O(3) quantum rotors on the sodalite net

Each site of the infinite sodalite net (the corners and edges of space-filling truncated octahedra) has a unit vector n with 3 components, whose squared angular momentum L² has levels l(l + 1). A site has 4 neighbours.
H = ½ Σ L_i² − ¼ Σ_⟨ij⟩ n_i·n_j.
Bound the ground-state energy per site, e.

Bounds are rounded outwards (lower ones down, upper ones up). Gaps come from the printed bounds.

Write the coupling as −½n·γn, where the matrix γ has 1/4 on bonds. Then −1 ≤ γ ≤ 1, and dropping L² gives e ≥ −1/2. Next give each bond the share |γ_ij| of its ends' kinetic energy. Its ground state is rotation invariant, and there it is |γ_ij| times the pendulum L² − cos θ, with cos θ = n_i·n_j, which is tridiagonal on the zonal harmonics C_l, since cos θ C_l = ((l + 1)C_(l+1) + l C_(l−1))/(2l + 1). Its off-diagonal entries are negative, so putting any positive numbers in place of the C_l bounds it by the least ratio of a row's value to its C_l. Successive ratios C_l/C_(l−1) = 0.158, 0.072, 1, 1, … give at least −0.158. The shares add up to ½ per site, so e ≥ −0.079.

Completing a square gives L_i² ≥ div F_i − F_i² for any tangent field F_i. For a matrix B = b(γ), let F_i be the part of (Bn)_i tangent to the sphere, and s = n_i·(Bn)_i. Then L_i² ≥ 2(B_ii − s) + s² − (Bn)_i², and s² − 2s ≥ −1. What is left of H is a quadratic form in unit vectors, which its extreme eigenvalue bounds, so
e ≥ tr b − 1/2 − ½ max(b² + γ),
with the trace taken per site and the maximum over −1 ≤ γ ≤ 1. Closed walks give tr γ² = 4/4² = 1/4, tr γ⁴ = 32/4⁴ and tr γ⁶ = 312/4⁶, while tr γ = tr γ³ = tr γ⁵ = 0.
b = 1.16 − 0.431γ has tr b = 1.16 and b² + γ = 1.3456 + 0.00008γ + 0.185761γ² ≤ 1.5315, so e ≥ −0.106.
b = 1.142 − 0.461γ − 0.123γ² has tr b = 1.11125 and b² + γ = 1.304164 − 0.052924γ − 0.068411γ² + 0.113406γ³ + 0.015129γ⁴ ≤ 1.3115, so e ≥ −0.045.
b = 1.121 − 0.446γ − 0.117γ² − 0.052γ³ has tr b = 1.09175 and b² + γ = 1.256641 + 0.000068γ − 0.063398γ² − 0.01222γ³ + 0.060073γ⁴ + 0.012168γ⁵ + 0.002704γ⁶ ≤ 1.2567, so e ≥ −0.037.
The spherical model's b = √(1.194 − γ) has tr b ≥ 1.0652 by Gauss quadrature, so e ≥ −0.032.

From above, independent rotors with |ψ|² = exp(κ cos θ) have ⟨cos θ⟩ = m(κ) = coth κ − 1/κ and energy ¼κm − ½m². No κ that was tried goes below 0. Let h = γn. The Jastrow state |ψ|² = exp(½β Σ n·h) has, by parts, the energy (¼β − ½)⟨n·h⟩. Take β = 0.94. Given the neighbours, n·h has the mean |h|m(β|h|). As m(x)/x falls, |h| ≤ 1, and ⟨h²⟩ ≥ 1/4 by Griffiths' inequality, ⟨n·h⟩ ≥ ¼m(0.94) ≥ 0.07407, and e ≤ −0.019.

The table collects the lower bounds, by the degree of b. Gaps to −0.019 are relative to the best trial state's |e|, 0.019.
method | e ≥ | gap | seconds
single bonds | −0.079 | 316% | –
degree 1 | −0.106 | 458% | 0.005
degree 2 | −0.045 | 137% | 0.007
degree 3 | −0.037 | 95% | 0.01
degree 5 | −0.033 | 74% | 0.01
degree 8 | −0.032 | 68% | 0.03
square root | −0.032 | 68% | 0.1
So −0.032 ≤ e ≤ −0.019. Second-order perturbation theory gives −(2 × 1/16)/6 ≈ −0.021, which isn't excluded. Spin waves give −1/2 + 0.961 ≈ 0.46, above a trial state.

With the coupling scaled, and the better lower bound's gap relative to the size of the upper bound:
factor | e ≥ (bonds) | e ≥ (square root) | e ≤ | state | gap
1/8 | −0.001307 | −0.000489 | −0.000325 | Jastrow | 50%
1/4 | −0.00520 | −0.00196 | −0.00129 | Jastrow | 52%
1/2 | −0.02056 | −0.00785 | −0.00512 | Jastrow | 53%
2 | −0.279 | −0.142 | −0.069 | Jastrow | 106%
4 | −0.855 | −0.579 | −0.401 | product | 44%
16 | −5.432 | −4.658 | −4.383 | product | 6.3%